Bounds on the spin states of a linear σ bridge between a t₂g¹ ion with an empty e_g orbital and an e_g³ ion

The cluster has seven orbitals and six electrons, with model parameters in eV:
- ion A: orbitals xz, yz, xy and z² at ε = 1, with z² raised by 2; U = 6, J = 1
- ligand L: orbital z at ε = 0; no interaction
- ion B: orbitals z² and x²−y² at ε = −8, with z² raised by 1; U = 6, J = 1
Each atom has Σ εᵢnᵢ + U Σ nᵢ↑nᵢ↓, plus Kanamori's (U − 5J/2)nᵢnⱼ − 2J Sᵢ·Sⱼ + J(c†ᵢ↑c†ᵢ↓cⱼ↓cⱼ↑ + h.c.) for each pair of its orbitals. The hopping −t Σσ (c†ᵢσ cⱼσ + h.c.) has t = 1.5 for A(z²)–L(z) and B(z²)–L(z).

E(S) is this finite model's lowest energy with total spin S, measured from −9 eV, the rounded minimum without hopping. Which spin is lowest, and how much of the Hilbert space does a proof need?

Bounds are rounded outwards (lower ones down, upper ones up, after a tiny safety margin that can shift even round values). Unless stated otherwise, differences and percentages come from the printed numbers.

Write n(s) for an atom with n electrons and spin s. The atomic multiplets used below are
- A: 1(1/2) at 1; 2(1) at 7; 2(0) at 9; 3(1/2) at 16.438 and 20.562
- L: 0 for any filling
- B: 2(0) at −10.414 and −7.586; 3(1/2) at −10; 4(0) at −4

Sort the states of spin S into classes by the multiplet on each atom. If a state's parts have lengths xₖ, then ⟨H⟩ ≥ Σ fₖxₖ² − 2Σ τₖₗxₖxₗ, where fₖ is class k's atomic energy and τₖₗ, for l < k, is the norm of the hopping between two classes. So this comparison matrix's lowest eigenvalue bounds E(S) from below. H also conserves the parity of the electron count in each of {A(z²), L(z), B(z²)}, A(xz), A(yz), A(xy) and B(x²−y²), so each parity sector can have its own matrix, and E(S) is at least the least of their bounds. Numerically a lowest state lies in (odd, even, even, odd, even) for S = 0 and (odd, odd, even, even, even) for S = 1. There the matrix has 36 classes for S = 0 and 36 classes for S = 1, of which the table lists the main ones.

class | A L B | f | τ to earlier rows, S = 0 | τ to earlier rows, S = 1 | x² at the bound, S = 1 | true weight
1 | 1(1/2) 2(0) 3(1/2) | 0 | – | – | 0.840 | 0.862
2 | 2(1) 2(0) 2(0) | 5.586 | no such state | – | 0.008 | 0.003
3 | 1(1/2) 1(1/2) 4(0) | 6 | 1.50 to 1 | 1.50 to 1 | 0.044 | 0.044
4 | 2(1) 1(1/2) 3(1/2) | 6 | 1.84 to 1 | 1.84 to 1, 1.96 to 2 | 0.088 | 0.074
5 | 2(0) 2(0) 2(0) | 7.586 | – | no such state | – | –
6 | 2(0) 1(1/2) 3(1/2) | 8 | 1.06 to 1, 1.96 to 5 | 1.06 to 1 | 0.013 | 0.013
7 | 2(1) 2(0) 2(0) | 8.414 | no such state | 0.812 to 4 | 0.0007 | 0.0002
8 | 2(0) 2(0) 2(0) | 10.414 | 0.812 to 6 | no such state | – | –
9 | 2(1) 0(0) 4(0) | 12 | no such state | 1.50 to 3, 2.12 to 4 | 0.005 | 0.003
10 | 2(0) 0(0) 4(0) | 14 | 1.50 to 3, 2.12 to 6 | no such state | – | –
11 | 3(1/2) 1(1/2) 2(0) | 15.024 | 0.554 to 5 | 0.554 to 2 | 0.00002 | 0.00001
12 | 3(1/2) 0(0) 3(1/2) | 15.438 | 0.678 to 4, 0.391 to 6, 1.39 to 11 | 0.678 to 4, 0.391 to 6, 1.39 to 11 | 0.0002 | 0.0002
13 | 3(1/2) 1(1/2) 2(0) | 19.148 | 1.39 to 5 | 1.39 to 2 | 0.00007 | 0.00003
14 | 3(1/2) 0(0) 3(1/2) | 19.562 | 1.71 to 4, 0.986 to 6, 1.39 to 13 | 1.71 to 4, 0.986 to 6, 1.39 to 13 | 0.0009 | 0.0008
the rest | … | … | … | … | <0.0001 | <0.0001

With their entries unrounded, the whole matrices' lowest eigenvalues are at least −0.984 and −1.067. Next, keep all states below a cut in f. Alone they give an upper bound. Keeping their coupling to the rest, whose own block is replaced by floors from its comparison matrix, gives a lower bound. For S = 1 the cuts keep 3, 10, 40, 89 and 198 of 588 states. The last row is a verified diagonalization, and the others took 2.8 s in all.

method | E(0) | E(1)
classes by charge alone | ≥ −1.686 | ≥ −1.684
classes by multiplet | ≥ −0.991 | ≥ −1.071
classes by multiplet and parity | ≥ −0.984 | ≥ −1.067
cut at 1 eV | [−0.984, 0.001] | [−1.067, 0.001]
cut at 3 eV | [−0.984, 0.001] | [−1.067, 0.001]
cut at 6 eV | [−0.984, 0.001] | [−1.067, 0.001]
cut at 10 eV | [−0.984, −0.942] | [−1.034, −0.951]
cut at 16 eV | [−0.984, −0.968] | [−1.010, −0.988]
all states | [−0.9836, −0.9835] | [−1.0051, −1.0050]

For S = 1 the multiplet bound in the sector shown misses the last row's upper end by 0.062 eV, or 6.2% of |E(1)|, which measures the gain from hopping. Making the true state's couplings between classes all negative accounts for <0.1% of the unrounded slack; that part is interference around loops of classes. The ground state is a triplet, as the same diagonalization puts the spins not shown at or above 0.96 eV, and the singlet is 21.4 to 21.6 meV higher. Given its upper bound, the rows down to classes by multiplet already exclude the other spin shown.

With every hopping scaled, the bound by multiplet and parity and a Lanczos vector give these brackets.

factor | E(0) | E(1) | width/|E(1)|
0.25 | [−0.06693, −0.06692] | [−0.06738, −0.06703] | 0.52%
0.5 | [−0.26251, −0.26250] | [−0.2693, −0.2642] | 1.9%
1.5 | [−2.04060, −2.04055] | [−2.331, −2.119] | 10%
2 | [−3.33935, −3.33913] | [−3.937, −3.509] | 12%